The ground-state spin of V₈Cr₄ as a cubane inside an eight-membered ring

Sites 1…5, 7, 9, 11 are V⁴⁺ (s = 1/2); sites 6, 8, 10, 12 are Cr³⁺ (s = 3/2). H = Σ J Sᵢ·Sⱼ over 26 bonds (model values, cm⁻¹):
J = 200 on 1–3, 2–4
J = 100 on 1–5, 2–7, 3–9, 4–11
J = 40 on 1–2, 1–4, 2–3, 3–4
J = 10 on 1–6, 1–12, 2–6, 2–8, 3–8, 3–10, 4–10, 4–12, 5–6, 5–12, 6–7, 7–8, 8–9, 9–10, 10–11, 11–12
Without diagonalizing, which total spin from 0 to 10 has the least energy E(S)? M is the total Sᶻ.

Bounds are rounded outwards (lower ones down, upper ones up) unless marked “about”. Differences and the percentage come from the printed bounds.

Lieb–Mattis fails on the loop 1–2–3–1, with its 3 antiferromagnetic bonds. A best collinear state turns 3, 4, 5, 7 down and frustrates 10 bonds, for an energy −360 + 2×80 = −200 and |M| = 6. Others tie with it at |M| = 0 and 3.

S(A) sums the spins on the sites A, and a ⊗ b → c gives the sizes of two spins and of their sum. In a coupled state Sᵢ acts as gᵢS(A) (projection theorem), with g = 1 at first. Joining A to B adds the energy K times the product S(A)·S(B), where K = Σ J gᵢgⱼ over the bonds between them:
  Align S(1,9) to 1: g = 1/2.
  Align S(2,11) to 1: g = 1/2.
  Align S(3,5) to 1: g = 1/2.
  Align S(4,7) to 1: g = 1/2.
  S₆ with S₁₀, 3/2 ⊗ 3/2 → 0: product (0 − 3.75 − 3.75)/2 = −3.75, K = 0, energy 0.
  S₈ with S₁₂, 3/2 ⊗ 3/2 → 0: product (0 − 3.75 − 3.75)/2 = −3.75, K = 0, energy 0.
  S(1,9) with S(3,5), 1 ⊗ 1 → 0: product (0 − 2 − 2)/2 = −2, K = 200×(1/2)×(1/2) + 2×100×(1/2)×(1/2) = 100, energy −200.
  S(2,11) with S(4,7), 1 ⊗ 1 → 0: product (0 − 2 − 2)/2 = −2, K = 200×(1/2)×(1/2) + 2×100×(1/2)×(1/2) = 100, energy −200.
So min E ≤ −2×200 = −400, with S = 0. A matrix-product state certifies E(0) ≤ −412.26. Any sector with a lower bound above that is out.

Split H − 50M into solvable pieces and their symmetry images, whose minima add up to a lower bound. M′ is a piece's own M:
  80 S₁·S(3,5) is least at 1/2 ⊗ 1 → 1/2: 80×(−1) = −80; likewise S₂·S(4,7), S₃·S(1,9) and S₄·S(2,11)
  5 S(1,5,6)² − 25M′ is least at spin 3/2: 5×3.75 − 25×(3/2) = −18.75 [8 images]
  20 S(1,2,3,4)² is least at spin 0: 20×0 = 0
Bonds in several pieces get their full J: 2×80 + 40 = 200 on 1–3; 80 + 2×10 = 100 on 1–5 (and bonds equivalent by symmetry). The pieces' fields total 2×25 = 50 on every site. Subtract the squares' s(s+1) terms, 270. The sum is −4×80 − 8×18.75 − 270 = −740, so at M = S, E(S) ≥ −740 + 50S. That reaches −412.26 at S ≈ 6.55, and excludes S ≥ 7.

A moment bound minimizes ⟨H⟩ requiring only ⟨O†O⟩ ≥ 0 for spin polynomials O of a given degree (at degree 3, scalars and vectors on connected sites), and that S² acts as S(S+1) in the moments used. Optimality adds two facts about a sector's lowest state: ⟨[H, Sᵢ·Sⱼ×Sₖ]⟩ = 0, and ⟨[O, [H, O]]⟩ ≥ 0 for O = Σ c Sᵢ·Sⱼ. Certified bounds on E(S) (costs are for S = 0), with a dash where one wasn't run:
S | multiplets | degree 1 (13 moments, <0.1 s) ≥ | degree 2 (257, 0.2 s) ≥ | + optimality (257, 0.3 s) ≥ | + degree 3 (1515, 3 s) ≥ | trial ≤
0 | 604 | −615.01 | −414.26 | −413.38 | −412.31 | −412.26
1 | 1606 | −615.81 | −414.65 | −413.78 | −412.20 | −411.65
2 | 2098 | −617.42 | −414.97 | −414.02 | −411.91 | −411.23
3 | 2024 | −619.84 | −415.14 | −414.10 | −411.47 | −410.16
4 | 1560 | −623.07 | −414.88 | −413.96 | −410.72 | −409.20
5 | 979 | −627.10 | −412.69 | −411.60 | – | –
6 | 497 | −628.52 | −402.18 | – | – | –
The spins not listed are already excluded.

Degree 1 removes none; degree 2 removes S = 6; optimality removes S = 5; degree 3 removes S = 1 to 4. E(0) is enclosed to 0.05 cm⁻¹ (0.012% of 412.26). So the ground state has S = 0. The lowest level of another spin lies between −412.2 + 412.26 = 0.06 and −411.65 + 412.31 = 0.66 cm⁻¹ higher. In H − hM, no higher spin crosses before h = 0.06 cm⁻¹, about 0.064 T at g = 2 (0.9337 cm⁻¹ per tesla).

Uncertified, symmetrized ⟨Sᵢ·Sⱼ⟩ at S = 0 in the last relaxation (trial state in brackets), for one bond of each symmetry class: −0.003 (−0.002) on 1–2, −0.56 (−0.56) on 1–3, −0.40 (−0.40) on 1–5, 0.11 (0.10) on 1–6, −0.43 (−0.42) on 5–6.